Which empty orbitals to use in a restricted T2′ condition

Example 1: ketene with its C2–O bond stretched to 1.30 Å, in 6-31G*

Ketene (C₂H₂O, SMILES C=C=O, with its heavy atoms numbered from the left), with its C2–O bond stretched from 1.16 to 1.30 Å. Its nuclei are fixed at these points, in Å:
C1 0 0 1.242
C2 0 0 −0.046
O 0 0 −1.346
H4 0 −0.917 1.797
H5 0 0.917 1.797
We keep 16 electrons in 43 localized RHF/6-31G* orbitals, and freeze 6 core electrons. Filled in Hartree–Fock: 1 = σ(C1–C2), 2 = πx(C1–C2), 3 = σ(C1–H4), 4 = σ(C1–H5), 5 = σ(C2–O), 6 = πy(C2–O), 7 = sp(O), 8 = px(O). Empty: 9 = σ*(C1–C2), 10 = πx*(C1–C2), 11 = σ*(C1–H4), 12 = σ*(C1–H5), 13 = σ*(C2–O), 14 = πy*(C2–O). Outer (empty, and beyond the valence shells): 15–23 = s, px, py, pz, dxy, dyz, dz², dxz, dx²−y² on C1; 24–32 = s, px, py, pz, dxy, dyz, dz², dxz, dx²−y² on C2; 33–41 = s, px, py, pz, dxy, dyz, dz², dxz, dx²−y² on O; 42 = s on H4; 43 = s on H5.

H is the Hamiltonian in these orbitals, defined by its integrals rounded to doubles, and E₀ is its lowest singlet energy, in this finite basis and not the continuum. Energies are in millihartree, measured from the Hartree–Fock energy, rounded to −151.68630 hartree. Hartree–Fock means the solution that our iterations reach, which need not be the lowest. Bounds are proved, rounding errors included, and other numbers are only computed. The bounds are rounded outwards, and the windows between them come from the printed numbers. A solve can stop short of its optimum, usually by under 0.1 millihartree, so two solves of the same program can differ slightly.

A lower bound L comes from a semidefinite program that writes H − L as a sum of squares, plus terms that vanish at this electron number and spin. The P, Q and G conditions supply the squares O†O in which O is a sum of terms a_p a_q (P), of terms a†_p a†_q (Q), or of terms a†_p a_q and a constant (G). The T2′ condition supplies (C + u)†(C + u) + (C + v)(C + v)†, whose three-body parts cancel. Here C is a sum of cubic terms a†_p a_q a_r, and u and v are sums of single annihilators. We use the doublet part of T2′, in which C has spin ½ and is a sum of terms E_pq a_r, where E_pq = a†_p↑ a_q↑ + a†_p↓ a_q↓. The dual program minimizes the energy over one- and two-electron density matrices that give the vanishing terms a zero mean and no allowed square a negative one. No real state need have these relaxed density matrices. A square's mean is a quadratic form in its coefficients, so each condition says that this form's matrix has no negative eigenvalue. To write it, we normal-order the terms with respect to Hartree–Fock, and count distinct products of spin-orbital operators as orthonormal.

An upper bound comes from a trial state, for which we try two or more choices of orbitals and starting point, suggested by a rough solve with T2′, and keep the most promising. Apart from the bound, we compute the state's second-order perturbation correction, from a random sample of its terms if there are too many to sum.

A selected-CI trial state of about 2 million determinants in localized orbitals gives E₀ ≤ −456.6, and second-order perturbation theory would lower its energy by 9.4. P, Q and G give E₀ ≥ −603.6, so the window between the bounds is 147.0 wide.

The whole T2′ matrix has rows for 43³ = 79507 index triples pqr. To keep it small, we allow only the triples with all three indices among the 8 occupied orbitals and k of the 35 empty ones, with any u and v. Rotating the empty orbitals among themselves changes neither E₀ nor the bound from P, Q and G, but it does change this restricted bound. So we compare several ways to choose and order them. For each we list the first few by their main components, with their Fock energies and their occupations in the trial state, which has 0.372 electrons in all the empty orbitals. Then for each k we give the share of those electrons that the k orbitals hold, from their unrounded occupations, and the lowest and fifth-lowest eigenvalues of the restricted matrix at the relaxed density matrices of P, Q and G. These are in thousandths. A negative eigenvalue is a violation, and any above −0.05 is shown as 0.

Canonical orbitals diagonalize the spin-averaged Fock matrix, lowest first.
number | main components | Fock energy | occupation
1 | 0.88 πy*(C2–O) − 0.30 σ*(C1–H4) + 0.30 σ*(C1–H5) | 100 | 0.075
2 | 0.96 πx*(C1–C2) | 201 | 0.074
3 | 0.53 σ*(C1–H4) + 0.53 σ*(C1–H5) − 0.36 outer s(H4) | 243 | 0.015
4 | 0.46 outer s(H4) − 0.46 outer s(H5) + 0.43 σ*(C1–H5) | 340 | 0.015
5 | 0.69 σ*(C2–O) + 0.44 outer s(C2) − 0.30 σ*(C1–C2) | 353 | 0.024
6 | 0.77 outer pz(C1) − 0.50 σ*(C1–C2) | 454 | 0.009
7 | 0.74 outer px(C2) + 0.66 outer px(C1) | 716 | 0.008
8 | 0.75 outer pz(C2) + 0.35 σ*(C2–O) − 0.33 outer pz(C1) | 725 | 0.014
9 | 0.88 outer py(C2) + 0.38 outer py(C1) | 753 | 0.006
10 | 0.57 outer s(C1) + 0.43 outer s(C2) + 0.32 outer s(H5) | 831 | 0.007
Restricted to the first k of these:
k | triples | share of the electrons | lowest eigenvalue | fifth | E₀ ≥ | gain
6 | 2744 | 57% | −25.1 | −13.1 | −596.0 | 7.6
10 | 5832 | 66% | −29.1 | −17.0 | −589.4 | 14.2
18 | 17576 | 87% | −38.2 | −26.0 | −565.7 | 37.9
22 | 27000 | 91% | −41.2 | −30.1 | −548.2 | 55.4
31 | 59319 | 99% | −43.5 | −34.2 | −495.3 | 108.3

Localized orbitals are those listed above, valence before outer, and then by falling occupation in the trial state.
number | main components | Fock energy | occupation
1 | πy*(C2–O) | 208 | 0.081
2 | πx*(C1–C2) | 260 | 0.081
3 | σ*(C2–O) | 659 | 0.037
4 | σ*(C1–H4) | 629 | 0.020
5 | σ*(C1–H5) | 629 | 0.020
6 | σ*(C1–C2) | 943 | 0.019
7 | outer px(O) | 1283 | 0.012
8 | outer py(O) | 1302 | 0.008
9 | outer px(C1) | 784 | 0.007
10 | outer s(O) | 2170 | 0.006
Restricted to the first k of these:
k | triples | share of the electrons | lowest eigenvalue | fifth | E₀ ≥ | gain
6 | 2744 | 70% | −32.6 | −18.9 | −589.1 | 14.5
10 | 5832 | 79% | −34.9 | −22.7 | −582.2 | 21.4
18 | 17576 | 88% | −38.2 | −25.9 | −546.8 | 56.8
22 | 27000 | 91% | −40.0 | −27.2 | −534.1 | 69.5
31 | 59319 | 98% | −42.6 | −32.6 | −495.7 | 107.9

MP2 natural orbitals diagonalize the density matrix of MP2's double excitations, most occupied first.
number | main components | Fock energy | occupation
1 | 0.95 πy*(C2–O) | 264 | 0.085
2 | 0.97 πx*(C1–C2) | 342 | 0.081
3 | 0.90 σ*(C2–O) − 0.30 σ*(C1–C2) | 617 | 0.042
4 | 0.91 σ*(C1–C2) + 0.26 σ*(C2–O) | 936 | 0.017
5 | 0.67 σ*(C1–H5) − 0.67 σ*(C1–H4) | 668 | 0.019
6 | 0.67 σ*(C1–H4) + 0.67 σ*(C1–H5) | 671 | 0.019
7 | 0.85 outer px(O) + 0.27 outer px(C2) − 0.27 outer dxz(C2) | 1160 | 0.014
8 | 0.73 outer s(O) − 0.52 outer pz(O) + 0.32 σ*(C2–O) | 1214 | 0.011
9 | 0.76 outer px(C1) + 0.38 outer px(C2) + 0.36 outer dxz(C1) | 901 | 0.008
10 | 0.63 outer py(O) + 0.46 outer dyz(C1) − 0.37 outer dyz(C2) | 1127 | 0.009
Restricted to the first k of these:
k | triples | share of the electrons | lowest eigenvalue | fifth | E₀ ≥ | gain
6 | 2744 | 71% | −30.9 | −19.3 | −590.7 | 12.9
10 | 5832 | 82% | −35.8 | −24.0 | −578.9 | 24.7
18 | 17576 | 93% | −40.3 | −28.7 | −540.3 | 63.3
22 | 27000 | 96% | −41.7 | −31.0 | −519.4 | 84.2
31 | 59319 | 100% | −43.5 | −34.0 | −480.2 | 123.4

Relaxed natural orbitals diagonalize the relaxed density matrix of P, Q and G, most occupied first.
number | main components | Fock energy | occupation
1 | 0.96 πy*(C2–O) | 156 | 0.085
2 | 0.99 πx*(C1–C2) | 268 | 0.082
3 | 0.89 σ*(C2–O) − 0.41 σ*(C1–C2) | 501 | 0.042
4 | 0.66 σ*(C1–H4) + 0.66 σ*(C1–H5) | 599 | 0.020
5 | 0.66 σ*(C1–H5) − 0.66 σ*(C1–H4) − 0.26 πy*(C2–O) | 646 | 0.019
6 | 0.84 σ*(C1–C2) + 0.33 σ*(C2–O) | 928 | 0.016
7 | 0.88 outer px(O) + 0.31 outer px(C2) − 0.28 outer dxz(C2) | 1192 | 0.013
8 | 0.68 outer s(O) − 0.48 outer pz(O) − 0.36 outer pz(C2) | 1062 | 0.010
9 | 0.83 outer py(O) + 0.31 outer py(C2) | 1133 | 0.009
10 | 0.47 outer s(C2) − 0.40 outer dz²(C2) − 0.37 outer pz(C1) | 1038 | 0.007
Restricted to the first k of these:
k | triples | share of the electrons | lowest eigenvalue | fifth | E₀ ≥ | gain
6 | 2744 | 71% | −33.8 | −20.3 | −588.6 | 15.0
10 | 5832 | 81% | −36.8 | −25.2 | −576.6 | 27.0
18 | 17576 | 93% | −41.4 | −30.0 | −542.1 | 61.5
22 | 27000 | 96% | −42.6 | −32.1 | −521.1 | 82.5
31 | 59319 | 99% | −43.7 | −34.3 | −483.2 | 120.4

Excess orbitals diagonalize the relaxed density matrix of P, Q and G minus the trial state's, largest first.
number | main components | Fock energy | occupation
1 | 0.94 πy*(C2–O) | 128 | 0.083
2 | πx*(C1–C2) | 246 | 0.081
3 | 0.82 σ*(C2–O) − 0.48 σ*(C1–C2) | 422 | 0.038
4 | 0.65 σ*(C1–H4) + 0.65 σ*(C1–H5) | 536 | 0.019
5 | 0.61 σ*(C1–H5) − 0.61 σ*(C1–H4) − 0.33 πy*(C2–O) | 562 | 0.019
6 | 0.71 σ*(C1–C2) − 0.38 outer pz(C1) − 0.34 outer dz²(C1) | 741 | 0.013
7 | 0.51 outer pz(C2) − 0.47 outer s(O) − 0.44 outer s(C2) | 938 | 0.011
8 | 0.37 outer s(O) − 0.35 outer pz(O) − 0.33 outer s(C2) | 1055 | 0.008
9 | 0.59 outer px(C1) + 0.52 outer px(C2) + 0.40 outer px(O) | 907 | 0.009
10 | 0.78 outer py(O) + 0.58 outer py(C2) | 1015 | 0.008
Restricted to the first k of these:
k | triples | share of the electrons | lowest eigenvalue | fifth | E₀ ≥ | gain
6 | 2744 | 68% | −33.5 | −19.5 | −589.3 | 14.3
10 | 5832 | 78% | −36.4 | −23.3 | −579.8 | 23.8
18 | 17576 | 92% | −41.4 | −29.8 | −546.0 | 57.6
22 | 27000 | 95% | −42.5 | −31.8 | −524.9 | 78.7
31 | 59319 | 99% | −43.6 | −34.0 | −486.9 | 116.7

All triples give E₀ ≥ −473.0, a window of 16.4, which is a gain of 130.6. As shares of that gain:
k | share of the triples | best orbitals | worst
6 | 3.5% | relaxed natural, 11% | canonical, 5.8%
10 | 7.3% | relaxed natural, 21% | canonical, 11%
18 | 22% | MP2 natural, 48% | canonical, 29%
22 | 34% | MP2 natural, 64% | canonical, 42%
31 | 75% | MP2 natural, 94% | localized, 83%

Example 2: hydrogen thioperoxide with its O–H3 bond stretched to 1.30 Å, in 6-31G*

The definitions and methods carry over from above, with every symbol now referring to this example.

Hydrogen thioperoxide (H₂OS, SMILES OS), with its O–H3 bond stretched from 0.96 to 1.30 Å. Its nuclei are fixed at these points, in Å:
O 0.12 0.064 −1.068
S 0.013 −0.088 0.581
H3 −0.997 −0.316 −1.615
H4 −0.162 1.218 0.859
We keep 14 electrons in 30 localized RHF/6-31G* orbitals, and freeze 12 core electrons. Filled in Hartree–Fock: 1 = sp(O), 2 = p(O), 3 = σ(O–S), 4 = σ(O–H3), 5 = sp(S), 6 = p(S), 7 = σ(S–H4). Empty: 8 = σ*(O–S), 9 = σ*(O–H3), 10 = σ*(S–H4). Outer (empty, and beyond the valence shells): 11–19 = s, px, py, pz, dxy, dyz, dz², dxz, dx²−y² on O; 20–28 = s, px, py, pz, dxy, dyz, dz², dxz, dx²−y² on S; 29 = s on H3; 30 = s on H4.

Energies are in millihartree, measured from the Hartree–Fock energy, rounded to −473.42190 hartree.

A selected-CI trial state of about 500,000 determinants in localized orbitals gives E₀ ≤ −340.3, and second-order perturbation theory would lower its energy by 9.4. P, Q and G give E₀ ≥ −454.4, so the window between the bounds is 114.1 wide.

The whole T2′ matrix has rows for 30³ = 27000 index triples pqr. To keep it small, we allow only the triples with at least two indices among the 7 occupied orbitals and k of the 23 empty ones, with any u and v. Rotating the empty orbitals among themselves changes neither E₀ nor the bound from P, Q and G, but it does change this restricted bound. So we compare several ways to choose and order them. For each we list the first few by their main components, with their Fock energies and their occupations in the trial state, which has 0.290 electrons in all the empty orbitals.

Canonical orbitals diagonalize the spin-averaged Fock matrix, lowest first.
number | main components | Fock energy | occupation
1 | 0.76 σ*(O–H3) + 0.55 σ*(O–S) | 102 | 0.055
2 | 0.55 σ*(O–S) + 0.53 σ*(S–H4) − 0.46 σ*(O–H3) | 172 | 0.039
3 | 0.72 σ*(S–H4) − 0.45 σ*(O–S) − 0.31 outer s(H4) | 224 | 0.032
4 | 0.84 outer s(S) + 0.37 outer py(S) + 0.26 outer dx²−y²(S) | 482 | 0.007
5 | 0.83 outer py(S) − 0.44 outer s(S) | 500 | 0.008
6 | 0.98 outer px(S) | 533 | 0.012
Restricted to the first k of these:
k | triples | share of the electrons | lowest eigenvalue | fifth | E₀ ≥ | gain
2 | 5832 | 32% | −23.6 | −16.8 | −388.8 | 65.6
4 | 8228 | 46% | −25.2 | −20.3 | −377.5 | 76.9
7 | 12152 | 58% | −29.6 | −23.6 | −369.6 | 84.8
10 | 16184 | 69% | −33.3 | −25.6 | −363.7 | 90.7
13 | 20000 | 81% | −37.0 | −27.0 | −358.4 | 96.0

Exchange orbitals diagonalize the exchange operator of the occupied orbitals that aren't frozen, largest first.
number | main components | Fock energy | occupation
1 | 0.89 σ*(O–S) − 0.29 outer pz(O) | 604 | 0.049
2 | 0.86 σ*(O–H3) + 0.35 outer px(O) | 699 | 0.061
3 | 0.55 σ*(S–H4) + 0.49 outer py(O) + 0.45 outer dyz(O) | 1108 | 0.024
4 | 0.72 outer dxz(O) − 0.41 outer dxz(S) + 0.31 outer px(O) | 1490 | 0.011
5 | 0.68 outer dz²(O) + 0.49 outer dx²−y²(O) + 0.27 outer dxy(O) | 1891 | 0.009
6 | 0.77 outer dxy(O) + 0.43 σ*(S–H4) − 0.29 outer dx²−y²(O) | 1630 | 0.012
Restricted to the first k of these:
k | triples | share of the electrons | lowest eigenvalue | fifth | E₀ ≥ | gain
2 | 5832 | 38% | −23.7 | −17.8 | −384.0 | 70.4
4 | 8228 | 50% | −26.2 | −20.5 | −375.5 | 78.9
7 | 12152 | 61% | −30.0 | −23.0 | −369.1 | 85.3
10 | 16184 | 71% | −32.1 | −24.5 | −363.7 | 90.7
13 | 20000 | 81% | −34.3 | −26.2 | −358.8 | 95.6

MP2 natural orbitals diagonalize the density matrix of MP2's double excitations, most occupied first.
number | main components | Fock energy | occupation
1 | 0.95 σ*(O–H3) | 384 | 0.070
2 | 0.94 σ*(O–S) | 410 | 0.055
3 | 0.70 σ*(S–H4) + 0.59 outer py(O) | 701 | 0.032
4 | 0.61 σ*(S–H4) − 0.57 outer py(O) + 0.29 outer px(O) | 761 | 0.023
5 | 0.46 outer s(O) − 0.46 outer dxz(S) + 0.41 outer px(O) | 1026 | 0.014
6 | 0.81 outer px(S) + 0.42 outer dxy(S) − 0.28 outer dx²−y²(S) | 683 | 0.011
Restricted to the first k of these:
k | triples | share of the electrons | lowest eigenvalue | fifth | E₀ ≥ | gain
2 | 5832 | 43% | −24.1 | −19.1 | −383.7 | 70.7
4 | 8228 | 62% | −27.3 | −22.4 | −373.2 | 81.2
7 | 12152 | 74% | −31.7 | −25.0 | −364.8 | 89.6
10 | 16184 | 84% | −35.1 | −26.8 | −359.6 | 94.8
13 | 20000 | 91% | −37.4 | −27.3 | −356.0 | 98.4

Excess orbitals diagonalize the relaxed density matrix of P, Q and G minus the trial state's, largest first.
number | main components | Fock energy | occupation
1 | 0.71 σ*(O–H3) + 0.68 σ*(O–S) | 155 | 0.062
2 | 0.70 σ*(O–S) − 0.67 σ*(O–H3) | 254 | 0.057
3 | 0.94 σ*(S–H4) | 326 | 0.037
4 | 0.82 outer dxz(S) − 0.32 outer px(O) − 0.31 outer dxz(O) | 911 | 0.013
5 | 0.61 outer dyz(S) − 0.39 outer py(O) − 0.35 outer s(S) | 822 | 0.013
6 | 0.54 outer dx²−y²(S) + 0.50 outer dyz(S) + 0.39 outer s(S) | 813 | 0.011
Restricted to the first k of these:
k | triples | share of the electrons | lowest eigenvalue | fifth | E₀ ≥ | gain
2 | 5832 | 41% | −24.2 | −19.0 | −384.5 | 69.9
4 | 8228 | 58% | −28.1 | −22.8 | −374.1 | 80.3
7 | 12152 | 70% | −32.2 | −25.5 | −366.2 | 88.2
10 | 16184 | 80% | −35.5 | −26.9 | −359.9 | 94.5
13 | 20000 | 88% | −37.2 | −27.3 | −356.2 | 98.2

All triples give E₀ ≥ −352.3, a window of 12.0, which is a gain of 102.1. As shares of that gain:
k | share of the triples | best orbitals | worst
2 | 22% | MP2 natural, 69% | canonical, 64%
4 | 30% | MP2 natural, 80% | canonical, 75%
7 | 45% | MP2 natural, 88% | canonical, 83%
10 | 60% | MP2 natural, 93% | canonical and exchange, 89%
13 | 74% | MP2 natural, 96% | exchange, 94%

Example 3: thioformaldehyde with its C–S bond stretched to 2.75 Å, in 6-31+G

The definitions and methods carry over from above, with every symbol now referring to this example.

Thioformaldehyde (CH₂S, SMILES C=S), with its C–S bond stretched from 1.61 to 2.75 Å. Its nuclei are fixed at these points, in Å:
C 0 0 1.786
S 0 0 −0.964
H3 0 −0.922 2.353
H4 0 0.922 2.353
We keep 12 electrons in 28 localized RHF/6-31+G orbitals, and freeze 12 core electrons. Filled in Hartree–Fock: 1 = sp(C), 2 = σ(C–H3), 3 = σ(C–H4), 4 = s(S), 5 = py(S), 6 = px(S). Empty: 7 = px(C), 8 = σ*(C–H3), 9 = σ*(C–H4), 10 = pz(S). Outer (empty, and beyond the valence shells): 11–18 = s, s′, px, py, pz, px′, py′, pz′ on C; 19–26 = s, s′, px, py, pz, px′, py′, pz′ on S; 27 = s on H3; 28 = s on H4.

Energies are in millihartree, measured from the Hartree–Fock energy, rounded to −436.29216 hartree.

A selected-CI trial state of about 2 million determinants in natural orbitals gives E₀ ≤ −212.7, and second-order perturbation theory would lower its energy by 0.14. P, Q and G give E₀ ≥ −264.0, so the window between the bounds is 51.3 wide.

The whole T2′ matrix has rows for 28³ = 21952 index triples pqr. To keep it small, we allow only the triples with at least two indices among the 6 occupied orbitals and k of the 22 empty ones, with any u and v. Rotating the empty orbitals among themselves changes neither E₀ nor the bound from P, Q and G, but it does change this restricted bound. So we compare several ways to choose and order them. For each we list the first few by their main components, with their Fock energies and their occupations in the trial state, which has 1.606 electrons in all the empty orbitals.

Canonical orbitals diagonalize the spin-averaged Fock matrix, lowest first.
number | main components | Fock energy | occupation
1 | 0.89 px(C) + 0.37 outer px(C) + 0.26 outer px′(C) | −10 | 0.770
2 | 0.93 pz(S) | 3 | 0.519
3 | 0.49 outer s′(C) + 0.46 outer pz′(C) + 0.34 outer s(C) | 67 | 0.027
4 | 0.78 outer py′(C) + 0.43 outer py(C) + 0.26 outer py′(S) | 112 | 0.005
5 | 0.55 outer s′(S) − 0.40 outer pz′(C) − 0.39 outer pz(S) | 121 | 0.043
6 | 0.62 outer px(S) + 0.59 outer px′(S) + 0.44 outer px′(C) | 141 | 0.037
Restricted to the first k of these:
k | triples | share of the electrons | lowest eigenvalue | fifth | E₀ ≥ | gain
3 | 5346 | 82% | −53.2 | −27.0 | −231.1 | 32.9
5 | 7502 | 85% | −54.8 | −28.0 | −228.5 | 35.5
7 | 9802 | 88% | −55.7 | −29.1 | −226.6 | 37.4
9 | 12150 | 93% | −56.8 | −31.0 | −224.9 | 39.1
11 | 14450 | 94% | −58.9 | −31.3 | −222.0 | 42.0

Localized orbitals are those listed above, valence before outer, and then by falling occupation in the trial state.
number | main components | Fock energy | occupation
1 | px(C) | 48 | 0.883
2 | pz(S) | 26 | 0.599
3 | σ*(C–H3) | 554 | 0.024
4 | σ*(C–H4) | 554 | 0.024
5 | outer px(C) | 609 | 0.016
6 | outer py(S) | 392 | 0.013
Restricted to the first k of these:
k | triples | share of the electrons | lowest eigenvalue | fifth | E₀ ≥ | gain
3 | 5346 | 94% | −58.3 | −31.1 | −227.5 | 36.5
5 | 7502 | 96% | −60.1 | −31.3 | −223.6 | 40.4
7 | 9802 | 98% | −60.9 | −31.6 | −221.1 | 42.9
9 | 12150 | 98% | −62.3 | −31.7 | −219.1 | 44.9
11 | 14450 | 99% | −62.9 | −31.7 | −218.0 | 46.0

MP2 natural orbitals diagonalize the density matrix of MP2's double excitations, most occupied first.
number | main components | Fock energy | occupation
1 | 0.94 pz(S) − 0.28 outer pz(C) | 132 | 0.516
2 | 0.68 σ*(C–H4) − 0.68 σ*(C–H3) | 591 | 0.025
3 | 0.80 px(C) + 0.57 outer px(S) | 212 | 0.587
4 | 0.68 σ*(C–H3) + 0.68 σ*(C–H4) | 588 | 0.034
5 | 0.92 outer py(S) + 0.27 outer py(C) − 0.26 outer py′(S) | 528 | 0.015
6 | 0.74 outer px(S) − 0.60 px(C) | 387 | 0.293
Restricted to the first k of these:
k | triples | share of the electrons | lowest eigenvalue | fifth | E₀ ≥ | gain
3 | 5346 | 70% | −53.5 | −28.4 | −228.9 | 35.1
5 | 7502 | 73% | −56.5 | −29.5 | −223.8 | 40.2
7 | 9802 | 96% | −61.6 | −31.5 | −220.3 | 43.7
9 | 12150 | 97% | −62.7 | −31.6 | −218.3 | 45.7
11 | 14450 | 97% | −62.9 | −31.7 | −217.5 | 46.5

The trial state's natural orbitals diagonalize its density matrix, most occupied first.
number | main components | Fock energy | occupation
1 | px(C) | 23 | 0.892
2 | pz(S) | 26 | 0.601
3 | 0.69 σ*(C–H4) − 0.69 σ*(C–H3) | 571 | 0.025
4 | 0.70 σ*(C–H3) + 0.70 σ*(C–H4) | 526 | 0.024
5 | 0.92 outer py(S) + 0.27 outer py(C) | 501 | 0.015
6 | 0.72 outer px(C) + 0.67 outer px(S) | 513 | 0.010
Restricted to the first k of these:
k | triples | share of the electrons | lowest eigenvalue | fifth | E₀ ≥ | gain
3 | 5346 | 95% | −57.6 | −31.1 | −227.8 | 36.2
5 | 7502 | 97% | −60.0 | −31.2 | −222.7 | 41.3
7 | 9802 | 98% | −61.9 | −31.6 | −220.0 | 44.0
9 | 12150 | 99% | −62.6 | −31.7 | −218.7 | 45.3
11 | 14450 | 100% | −62.9 | −31.7 | −217.3 | 46.7

All triples give E₀ ≥ −216.6, a window of 3.9, which is a gain of 47.4. As shares of that gain:
k | share of the triples | best orbitals | worst
3 | 24% | localized, 77% | canonical, 69%
5 | 34% | the trial state's natural, 87% | canonical, 75%
7 | 45% | the trial state's natural, 93% | canonical, 79%
9 | 55% | MP2 natural, 96% | canonical, 82%
11 | 66% | the trial state's natural, 99% | canonical, 89%

Example 4: phosphaethyne with its C–P bond stretched to 2.15 Å, in cc-pVDZ

The definitions and methods carry over from above, with every symbol now referring to this example.

Phosphaethyne (CHP, SMILES C#P), with its C–P bond stretched from 1.55 to 2.15 Å. Its nuclei are fixed at these points, in Å:
C 0 0 1.418
P 0 0 −0.732
H 0 0 2.474
We keep 10 electrons in 31 localized RHF/cc-pVDZ orbitals, and freeze 12 core electrons. Filled in Hartree–Fock: 1 = σ(C–P), 2 = πx(C–P), 3 = πy(C–P), 4 = σ(C–H), 5 = s(P). Empty: 6 = σ*(C–P), 7 = πx*(C–P), 8 = πy*(C–P), 9 = σ*(C–H). Outer (empty, and beyond the valence shells): 10–18 = s, px, py, pz, dxy, dyz, dz², dxz, dx²−y² on C; 19–27 = s, px, py, pz, dxy, dyz, dz², dxz, dx²−y² on P; 28–31 = s, px, py, pz on H.

Energies are in millihartree, measured from the Hartree–Fock energy, rounded to −378.91892 hartree.

A selected-CI trial state of about 500,000 determinants in localized orbitals gives E₀ ≤ −359.2, and second-order perturbation theory would lower its energy by 3.5. P, Q and G give E₀ ≥ −446.0, so the window between the bounds is 86.8 wide.

The whole T2′ matrix has rows for 31³ = 29791 index triples pqr. To keep it small, we allow only the triples with all three indices among the 5 occupied orbitals and k of the 26 empty ones, with any u and v. Rotating the empty orbitals among themselves changes neither E₀ nor the bound from P, Q and G, but it does change this restricted bound. So we compare several ways to choose and order them. For each we list the first few by their main components, with their Fock energies and their occupations in the trial state, which has 0.899 electrons in all the empty orbitals.

Canonical orbitals diagonalize the spin-averaged Fock matrix, lowest first.
number | main components | Fock energy | occupation
1 | 0.98 πy*(C–P) | 4 | 0.314
2 | 0.98 πx*(C–P) | 4 | 0.314
3 | 0.90 σ*(C–P) + 0.34 σ*(C–H) | 99 | 0.098
4 | 0.76 outer s(H) − 0.54 σ*(C–H) + 0.29 σ*(C–P) | 214 | 0.017
5 | 0.65 outer s(P) − 0.46 outer dz²(P) + 0.38 outer pz(P) | 518 | 0.010
6 | 0.70 outer pz(P) − 0.63 outer s(P) | 542 | 0.010
7 | 0.97 outer py(P) | 623 | 0.008
8 | 0.97 outer px(P) | 623 | 0.008
Restricted to the first k of these:
k | triples | share of the electrons | lowest eigenvalue | fifth | E₀ ≥ | gain
4 | 729 | 83% | −27.1 | −21.3 | −442.0 | 4.0
8 | 2197 | 87% | −30.7 | −24.4 | −437.7 | 8.3
12 | 4913 | 93% | −38.3 | −30.9 | −418.8 | 27.2
18 | 12167 | 98% | −48.3 | −35.1 | −395.8 | 50.2
23 | 21952 | 100% | −53.0 | −37.8 | −375.0 | 71.0

Bare-core orbitals diagonalize the one-electron Hamiltonian in the field of just the nuclei and any frozen core, lowest first.
number | main components | Fock energy | occupation
1 | 0.92 πx*(C–P) − 0.35 outer px(C) | 223 | 0.268
2 | 0.92 πy*(C–P) − 0.35 outer py(C) | 223 | 0.268
3 | 0.92 σ*(C–P) − 0.26 outer dz²(P) | 348 | 0.100
4 | 0.92 σ*(C–H) | 671 | 0.022
5 | 0.76 outer dxz(P) − 0.55 outer dxz(C) | 738 | 0.023
6 | 0.76 outer dyz(P) − 0.55 outer dyz(C) | 738 | 0.023
7 | 0.58 outer s(C) + 0.41 outer s(P) − 0.36 outer dz²(C) | 687 | 0.010
8 | 0.71 outer dz²(P) − 0.45 outer pz(C) + 0.29 outer s(C) | 831 | 0.015
Restricted to the first k of these:
k | triples | share of the electrons | lowest eigenvalue | fifth | E₀ ≥ | gain
4 | 729 | 73% | −19.8 | −14.5 | −441.7 | 4.3
8 | 2197 | 81% | −31.9 | −20.7 | −431.9 | 14.1
12 | 4913 | 90% | −39.1 | −28.9 | −413.4 | 32.6
18 | 12167 | 95% | −47.5 | −33.4 | −386.4 | 59.6
23 | 21952 | 100% | −53.4 | −37.9 | −372.9 | 73.1

MP2 natural orbitals diagonalize the density matrix of MP2's double excitations, most occupied first.
number | main components | Fock energy | occupation
1 | πy*(C–P) | 31 | 0.322
2 | πx*(C–P) | 31 | 0.322
3 | 0.98 σ*(C–P) | 202 | 0.114
4 | 0.96 σ*(C–H) | 556 | 0.022
5 | 0.97 outer dxy(P) | 710 | 0.011
6 | 0.97 outer dx²−y²(P) | 710 | 0.011
7 | 0.53 outer dz²(P) + 0.49 outer dz²(C) − 0.45 outer s(P) | 638 | 0.009
8 | 0.83 outer dxz(P) − 0.50 outer dxz(C) | 734 | 0.011
Restricted to the first k of these:
k | triples | share of the electrons | lowest eigenvalue | fifth | E₀ ≥ | gain
4 | 729 | 87% | −30.4 | −24.9 | −439.6 | 6.4
8 | 2197 | 91% | −36.8 | −28.7 | −427.8 | 18.2
12 | 4913 | 96% | −43.9 | −32.8 | −413.9 | 32.1
18 | 12167 | 99% | −51.6 | −36.4 | −385.8 | 60.2
23 | 21952 | 100% | −53.4 | −37.9 | −373.0 | 73.0

The trial state's natural orbitals diagonalize its density matrix, most occupied first.
number | main components | Fock energy | occupation
1 | πy*(C–P) | 25 | 0.323
2 | πx*(C–P) | 25 | 0.323
3 | 0.99 σ*(C–P) | 159 | 0.116
4 | 0.96 σ*(C–H) | 568 | 0.022
5 | 0.71 outer dxz(P) + 0.54 outer px(C) + 0.38 outer px(P) | 659 | 0.013
6 | 0.71 outer dyz(P) + 0.54 outer py(C) + 0.38 outer py(P) | 659 | 0.013
7 | 0.99 outer dx²−y²(P) | 694 | 0.011
8 | 0.99 outer dxy(P) | 694 | 0.011
Restricted to the first k of these:
k | triples | share of the electrons | lowest eigenvalue | fifth | E₀ ≥ | gain
4 | 729 | 87% | −31.1 | −26.0 | −439.2 | 6.8
8 | 2197 | 93% | −37.9 | −31.4 | −426.1 | 19.9
12 | 4913 | 96% | −45.3 | −34.1 | −410.8 | 35.2
18 | 12167 | 99% | −51.6 | −37.0 | −387.1 | 58.9
23 | 21952 | 100% | −53.4 | −37.9 | −372.9 | 73.1

All triples give E₀ ≥ −369.7, a window of 10.5, which is a gain of 76.3. As shares of that gain:
k | share of the triples | best orbitals | worst
4 | 2.4% | the trial state's natural, 8.9% | canonical, 5.2%
8 | 7.4% | the trial state's natural, 26% | canonical, 11%
12 | 16% | the trial state's natural, 46% | canonical, 36%
18 | 41% | MP2 natural, 79% | canonical, 66%
23 | 74% | bare-core and the trial state's natural, 96% | canonical, 93%